14 repelling beads joined by 13 springs into a star with arms of 1, 3, 3, 3 and 3 springs

Classical beads a to n move in three dimensions. Each of the springs ab, bc, cd, de, df, di, dl, fg, gh, ij, jk, lm, mn has the energy r²/2, and each of the 91 pairs of beads adds 1/r³, r being their distance. Springs can cross. Enclose the lowest energy E₀.

Bounds are rounded outwards (lower ones down, upper ones up), the best c down, and energies in other dimensions up. Unless stated otherwise, gaps come from the printed bounds.

For any w > 0, 1/r³ ≥ m(w) − wr²/2 with m = (5/2)(w/3)^(3/5), and equality at w = 3/r⁵. Giving each pair a weight w leaves Σ m(w) plus a quadratic form in the positions, with the matrix Ω = L − L(w), where L is the springs' graph Laplacian and L(w) that of the weights. So Ω ⪰ 0 proves E₀ ≥ Σ m(w).

Equal weights. The degrees are 1, 2, 2, 5, 1, 2, 2, 1, 2, 2, 1, 2, 2, 1, and det(λ − L) = λ(λ³ − 5λ² + 6λ − 1)³(λ⁴ − 11λ³ + 36λ² − 41λ + 14). Its lowest nonzero root, 0.19806, must cover the eigenvalue 14w of L(w), so w = 0.01414 (rounded down) and E₀ ≥ 9.14.

Paths. There are 13, 18, 20, 22, 12, 6 pairs at graph distances D = 1, 2, 3, 4, 5, 6. Try w = c/D⁵. By Cauchy–Schwarz a pair's r² is at most D times the sum of r² along a shortest path, so it loads each spring there by c/D⁴, shared equally among such paths. The loads, divided by c, are
cd df di dl: 1 + 5/16 + 8/81 + 10/256 + 6/625 + 3/1296 = 1.4622
de: 1 + 4/16 + 4/81 + 4/256 = 1.315
bc fg ij lm: 1 + 2/16 + 5/81 + 7/256 + 6/625 + 3/1296 = 1.226
ab gh jk mn: 1 + 1/16 + 1/81 + 4/256 + 3/625 + 3/1296 = 1.0976
Loads up to 1 keep Ω ⪰ 0, so c ≈ 0.6839. The unrounded c gives m ≈ 1.0296, 0.1287, 0.0381, 0.0161, 0.0082, 0.0048 and E₀ ≥ 16.94. Testing Ω directly allows c = 0.7854, for 18.41.

Free weights. E is convex in the Gram matrix of the beads, so its minimum in 13 dimensions is easy to find, and its unrounded distances give the best w, here rounded down.
pairs | D | r | w | m | r in 3D
ab gh jk mn | 1 | 1.271 | 0.905 | 1.2180 | 1.27
bc fg ij lm | 1 | 1.309 | 0.78 | 1.1141 | 1.31
cd df di dl | 1 | 1.413 | 0.533 | 0.8866 | 1.42–1.43
de | 1 | 1.365 | 0.634 | 0.9838 | 1.38
ac fh ik ln | 2 | 2.580 | 0.0262 | 0.1454 | 2.58
bd dg dj dm | 2 | 2.721 | 0.0201 | 0.1240 | 2.73–2.74
ce ef ei el | 2 | 2.159 | 0.0639 | 0.2483 | 1.93–2.81
cf ci cl fi fl il | 2 | 2.256 | 0.0513 | 0.2176 | 2.06–2.46
ad dh dk dn | 3 | 3.991 | 0.00296 | 0.0393 | 4.00–4.01
be eg ej em | 3 | 3.267 | 0.00805 | 0.0716 | 2.96–4.12
bf bi bl cg cj cm fj fm gi gl im jl | 3 | 3.400 | 0.0066 | 0.0636 | 3.15–3.65
ae eh ek en | 4 | 4.445 | 0.00172 | 0.0284 | 4.10–5.39
af ai al ch ck cn fk fn hi hl in kl | 4 | 4.596 | 0.00146 | 0.0257 | 4.32–4.86
bg bj bm gj gm jm | 4 | 4.363 | 0.00189 | 0.0300 | 4.02–4.71
ag aj am bh bk bn gk gn hj hm jn km | 5 | 5.439 | 0.00063 | 0.0155 | 5.03–5.84
ah ak an hk hn kn | 6 | 6.411 | 0.000277 | 0.0095 | 5.93–6.90
Ω has the diagonal 0.057, 0.259, 0.419, 2.142, 0.071, 0.419, 0.259, 0.057, 0.419, 0.259, 0.057, 0.419, 0.259, 0.057, and exact elimination finds only the positive pivots 0.06, 0.101, 0.1, 0.322, 0.001, 0.262, 0.110, 0.0004, 0.209, 0.103, 0.0003, 0.05, 0.003. So E₀ ≥ 19.28. Weights of 14 digits (0.02 s) give 19.29, and with the best of 150 descents in 3D,
19.29 ≤ E₀ ≤ 19.46.

Relative to the upper bound, the gap is 53% with equal weights, 13% with paths, 5.4% with the best c and 0.87% with free weights. The relaxed optimum spans 4 dimensions (numerically), with Σx² = 32.6, 32.6, 32.6, 3.73 along its principal axes. The trial has Σx² = 37.9, 37.9, 26.5. Of the gap, from unrounded values, 0.2% is the quadratic form Ω, and the tangents lose 99.8%, led by the rows of ce (50.2%), cf (20.0%) and be (11.4%). The best energies found in 1D (46.75) and in 2D (19.97) obey the same bound.